Bottom of the lowest band, from local energies, in a square lattice with plane group p4

A particle in the infinite continuum has H = −∇² + V, where

V = −2 C₁ + 2 C₂ + C₃ + 0.6 C₄
C₁ = cos x + cos y
C₂ = cos x cos y
C₃ = cos 2x + cos 2y
C₄ = cos(2x + y) + cos(x − 2y)

Lengths are in units of a/2π and energies of (2πħ/a)²/2m, for a square of side a. Reciprocal vectors G = (h, j) have integer entries, and |G|² = h² + j². Bound the least energy E₀, which is measured from V's mean.

Bounds are rounded outwards (lower ones down, upper ones up). Percentages come from the printed numbers.

Term by term V ≥ −(2×2 + 2×1 + 1×2 + 0.6×2) = −9.2, and subdividing the cell proves V ≥ v = −3.45. To improve on E₀ ≥ −3.45, write H = (∇ + ∇S)†·(∇ + ∇S) + ε, with S real and periodic. Here ε = V + ∇²S − |∇S|² is the local energy of exp(−S). The first term is nonnegative and annihilates exp(−S), so min ε ≤ E₀ ≤ max ε (Barta).

Build S from C₁, C₂, C₃ and C₄. Each symmetrized wave C below has −∇²C = tC, so its coefficient in ∇Cᵢ·∇Cⱼ is that in CᵢCⱼ times (tᵢ + tⱼ − t)/2.

wave | t | size at most
C₁ | 1 | 2
C₂ | 2 | 1
C₃ | 4 | 2
C₄ | 5 | 2
C₅ = cos(2x − y) + cos(x + 2y) | 5 | 2
C₆ = cos 2x cos 2y | 8 | 1
C₇ = cos 3x + cos 3y | 9 | 2
C₈ = cos(3x + y) + cos(x − 3y) | 10 | 2
C₉ = cos(3x − y) + cos(x + 3y) | 10 | 2
C₁₀ = cos(3x + 2y) + cos(2x − 3y) | 13 | 2
C₁₁ = cos(3x − 2y) + cos(2x + 3y) | 13 | 2
C₁₂ = cos 4x + cos 4y | 16 | 2
C₁₃ = cos(4x + y) + cos(x − 4y) | 17 | 2
C₁₄ = cos(4x + 2y) + cos(2x − 4y) | 20 | 2

C₁² = 1 + 2 C₂ + (1/2) C₃, so |∇C₁|² = 1 − (1/2) C₃
C₁C₂ = (1/2) C₁ + (1/4) C₄ + (1/4) C₅, so ∇C₁·∇C₂ = (1/2) C₁ − (1/4) C₄ − (1/4) C₅
C₁C₃ = (1/2) C₁ + (1/2) C₄ + (1/2) C₅ + (1/2) C₇, so ∇C₁·∇C₃ = C₁ − C₇
C₁C₄ = C₂ + (1/2) C₃ + C₆ + (1/2) C₈, so ∇C₁·∇C₄ = 2 C₂ + (1/2) C₃ − C₆ − C₈
C₂² = 1/4 + (1/4) C₃ + (1/4) C₆, so |∇C₂|² = 1/2 − (1/2) C₆
C₂C₃ = C₂ + (1/4) C₈ + (1/4) C₉, so ∇C₂·∇C₃ = 2 C₂ − (1/2) C₈ − (1/2) C₉
C₂C₄ = (1/4) C₁ + (1/4) C₅ + (1/4) C₇ + (1/4) C₁₀, so ∇C₂·∇C₄ = (3/4) C₁ + (1/4) C₅ − (1/4) C₇ − (3/4) C₁₀
C₃² = 1 + 2 C₆ + (1/2) C₁₂, so |∇C₃|² = 4 − 2 C₁₂
C₃C₄ = (1/2) C₁ + (1/2) C₅ + (1/2) C₁₁ + (1/2) C₁₃, so ∇C₃·∇C₄ = 2 C₁ + C₅ − C₁₁ − 2 C₁₃
C₄² = 1 + C₉ + (1/2) C₁₄, so |∇C₄|² = 5 − (5/2) C₁₄

For S = s₁C₁ + s₂C₂ + s₃C₃ + s₄C₄, ε has mean −s₁² − 0.5 s₂² − 4 s₃² − 5 s₄², and its terms include C₁ times −2 − s₁ − s₁s₂ − 2 s₁s₃ − 1.5 s₂s₄ − 4 s₃s₄, C₂ times 2 − 2 s₂ − 4 s₁s₄ − 4 s₂s₃, C₃ times 1 − 4 s₃ + 0.5 s₁² − s₁s₄ and C₄ times 0.6 − 5 s₄ + 0.5 s₁s₂.

The coefficients −2, 1, 0.25 and 0.12 would make ∇²S cancel V. Tuned for a term-by-term estimate, S = −0.82 C₁ + 0.61 C₂ + 0.33 C₃ + 0.005 C₄ gives
ε = −1.294175 − 0.149775 C₁ − 0.0088 C₂ + 0.0203 C₃ + 0.3249 C₄ − 0.254925 C₅ + 0.17785 C₆ − 0.539675 C₇ + 0.1931 C₈ + 0.2013 C₉ + 0.004575 C₁₀ + 0.0033 C₁₁ + 0.2178 C₁₂ + 0.0066 C₁₃ + 0.0000625 C₁₄.
The waves add up to at most 4.020 in size, so E₀ ≥ −5.32, which is no better than v.

Tuned for the true minimum, S = −0.59 C₁ + 0.39 C₂ + 0.18 C₃ + 0.11 C₄ gives
ε = −0.61425 − 1.11105 C₁ + 1.1988 C₂ + 0.51895 C₃ − 0.06505 C₄ − 0.1761 C₅ − 0.05375 C₆ − 0.19095 C₇ − 0.0596 C₈ + 0.0702 C₉ + 0.06435 C₁₀ + 0.0396 C₁₁ + 0.0648 C₁₂ + 0.0792 C₁₃ + 0.03025 C₁₄.
At (π/2, π/2), ε ≈ −1.64, and subdivision proves −1.65 ≤ ε ≤ 4.6 everywhere.

Since min ε is concave in S, it can be maximized numerically, and then proved by subdivision. The listed waves join S in order of their terms' sizes in the last ε above. The shortfall is measured from the upper end of −1.4113 ≤ E₀ ≤ −1.4112, which Ritz's method and a Schur complement give in 448 fully symmetric functions (the ground state is positive, so it has that symmetry).

waves in S | rounded coefficients of C₁, C₂, C₃, C₄ | E₀ ≥ | relative shortfall | time
C₁, C₂, C₃ and C₄ | −0.58, 0.39, 0.17, 0.10 | −1.64 | 16% | 30 ms
+ C₅, C₇ | −0.66, 0.42, 0.19, 0.098 | −1.61 | 14% | 33 ms
+ C₉, C₁₂, C₁₃ | −0.72, 0.47, 0.22, 0.099 | −1.55 | 9.8% | 53 ms
+ C₆, C₈, C₁₀, C₁₁, C₁₄ | −0.75, 0.51, 0.24, 0.11 | −1.458 | 3.3% | 0.1 s
+ 14 more from the previous row's ε | −0.83, 0.58, 0.27, 0.096 | −1.425 | 0.98% | 0.4 s

The dual of the first row minimizes the energy over densities subject only to the uncertainty relation ⟨−∇²⟩ ≥ (1/4) ⟨C₁⟩²/⟨1 − (1/2) C₃⟩ and those for other mixtures of C₁, C₂, C₃ and C₄. These means are uncertified:

mean of | relaxed density | ground state
C₁ | 0.73 | 0.76
C₂ | 0.018 | 0.042
C₃ | −0.34 | −0.23
C₄ | −0.58 | −0.39
−∇² | 0.48 | 0.49

Second-order perturbation theory gives −2²×1/1 − 2²×(1/4)/2 − 1²×1/4 − 0.6²×1/5 ≈ −4.822, which is provably too low, by about 242% of |E₀|.